Bosons at fillings 1/2, 1 and 10 of the lowest Landau level, with V₀ = 1, V₂ = 0.5, V₄ = 0.5 and V₆ = 0.1

Spinless bosons on the infinite plane are confined to the lowest Landau level, with ν particles per flux quantum. A pair with relative angular momentum m costs Vₘ, with V₀ = 1, V₂ = 0.5, V₄ = 0.5 and V₆ = 0.1, and all others zero. We bound e, the least energy per particle, in this projected model.

Bounds are rounded outwards: lower ones down, and upper ones (the trial states' energies) up. Gaps and percentages come from the printed numbers.

The guiding centres Rⱼ have a structure factor s = ⟨|Σⱼ exp(ik·Rⱼ)|²⟩/N ≥ 0, averaged over angles and without the mean density's peak. Write x = k² and [f] = ∫s f exp(−x/2) dx. A particle has on average aₘ = 2ν − 2(−1)ᵐ + [Lₘ] ≥ 0 partners of relative angular momentum m, with Laguerre's Lₘ(x). The statistics make aₘ = 0 for odd m. With U = L₀ + 0.5L₂ + 0.5L₄ + 0.1L₆ = 21/10 − (18/5)x + (5/2)x² − (2/3)x³ + (1/12)x⁴ − (1/200)x⁵ + (1/7200)x⁶, e = ½ΣVₘaₘ = 2.1ν − 2.1 + [U]/2. Since s ≥ 0, any W ≤ U has [W] ≤ [U]. A certificate is a W whose moment the constraints bound from below. Interval arithmetic proves each inequality for all x > 0.

ν = 1/2.
W = −0.6L₁ − 0.33L₃ + 0.24L₄ − 0.15L₅ + 0.01L₆ = −0.83 + 1.32x − 0.9x²/2 + 0.67x³/6 − 0.36x⁴/24 + 0.09x⁵/120 + 0.01x⁶/720 ≤ U

x | 0.5 | 1 | 1.6 | 4 | 6.2 | 10 | 15.2
U | 0.847 | 0.412 | 0.505 | 1.816 | 2.213 | 21.66 | 288
W | −0.269 | 0.137 | 0.497 | 1.382 | 2.165 | 17.93 | 287

So [W] = 2.66 + 1.66ν + 0.24a₄ + 0.01a₆, and e ≥ −1.05 + 1.745 = 0.695.

ν = 1.
W = −0.57L₁ − 0.36L₃ + 0.21L₄ − 0.16L₅ = −0.88 + 1.61x − 1.42x²/2 + 1.12x³/6 − 0.59x⁴/24 + 0.16x⁵/120 ≤ U

x | 0.5 | 1 | 1.5 | 2 | 4 | 6.5 | 10 | 14.8
U | 0.8467 | 0.4118 | 0.4605 | 0.7489 | 1.816 | 2.457 | 21.66 | 243
W | −0.2307 | 0.1834 | 0.4532 | 0.6427 | 1.219 | 2.439 | 18.39 | 240

So [W] = 2.6 + 1.76ν + 0.21a₄, and e ≥ 2.18.

ν = 10.
W = −0.4L₁ − 0.4L₃ + 0.1L₄ − 0.2L₅ = −0.9 + 2.2x − 2.6x²/2 + 2x³/6 − 0.9x⁴/24 + 0.2x⁵/120 ≤ U

x | 0.5 | 1.3 | 2 | 4 | 6.7 | 10 | 17
U | 0.847 | 0.400 | 0.749 | 1.816 | 2.680 | 21.66 | 601
W | −0.086 | 0.394 | 0.420 | 0.540 | 2.673 | 16.10 | 533

So [W] = 2.2 + 1.8ν + 0.1a₄, and e ≥ 18.9 + 10.1 = 29.

From above, a condensate with one vortex in each cell of area 2π has e = νΣU(G²) exp(−G²/2), over all reciprocal vectors. The triangular lattice's first shells, of six each, have G² = 4π/√3 times 1, 3 and 4, where U = 3.618, 3279 and 24860. The table sums all shells, unrounded. Laughlin's 1/p state has aₘ = 0 for m < p, so its energy is at most the largest that the constraints then allow.

State | ν = 1/2 | ν = 1 | ν = 10
triangular vortex lattice | 1.57 | 3.13 | 31.21
square vortex lattice | 1.66 | 3.32 | 33.20
Laughlin fluid | 1.78 (1/2) | – | –
domains of Laughlin's 1/2 and a vortex lattice | – | 3.55 (lattice at ν = 5/4) | –

Optimized lower bounds follow, first from the pair constraints up to a given m, and last with one group of them left out.

Constraints | ν = 1/2 | ν = 1 | ν = 10 | Time
m ≤ 6 | 0.71 | 2.20 | 29.44 | 0.03 s
m ≤ 7 | 0.71 | 2.20 | 29.44 | 0.03 s
m ≤ 11 | 0.84 | 2.37 | 30.15 | 0.05 s
m ≤ 15 | 0.84 | 2.37 | 30.17 | 0.06 s
m ≤ 19 | 0.84 | 2.37 | 30.17 | 0.07 s
m ≤ 19 without the statistics' zeros | 0 | 0 | 18.89 | –
m ≤ 19 without aₘ ≥ 0 | 0.36 | 1.89 | 29.30 | –

With gaps relative to the best trial energy:
At ν = 1/2, 0.84 ≤ e ≤ 1.57 (46%).
At ν = 1, 2.37 ≤ e ≤ 3.13 (24%).
At ν = 10, 30.17 ≤ e ≤ 31.21 (3.3%).

The first amplitudes at the relaxations' optima are uncertified, and 0 means under 0.0005.

m | 0 | 2 | 4 | 6
ν = 1/2: aₘ with pair constraints | 1.51 | 0.08 | 0 | 1.41
in the best trial state | 1.16 | 3.07 | 0 | 4.29
ν = 1: aₘ with pair constraints | 3.74 | 0.95 | 0 | 5.38
in the best trial state | 2.32 | 6.13 | 0 | 8.57
ν = 10: aₘ with pair constraints | 44.69 | 18.63 | 0 | 63.47
in the best trial state | 23.19 | 61.31 | 0 | 85.71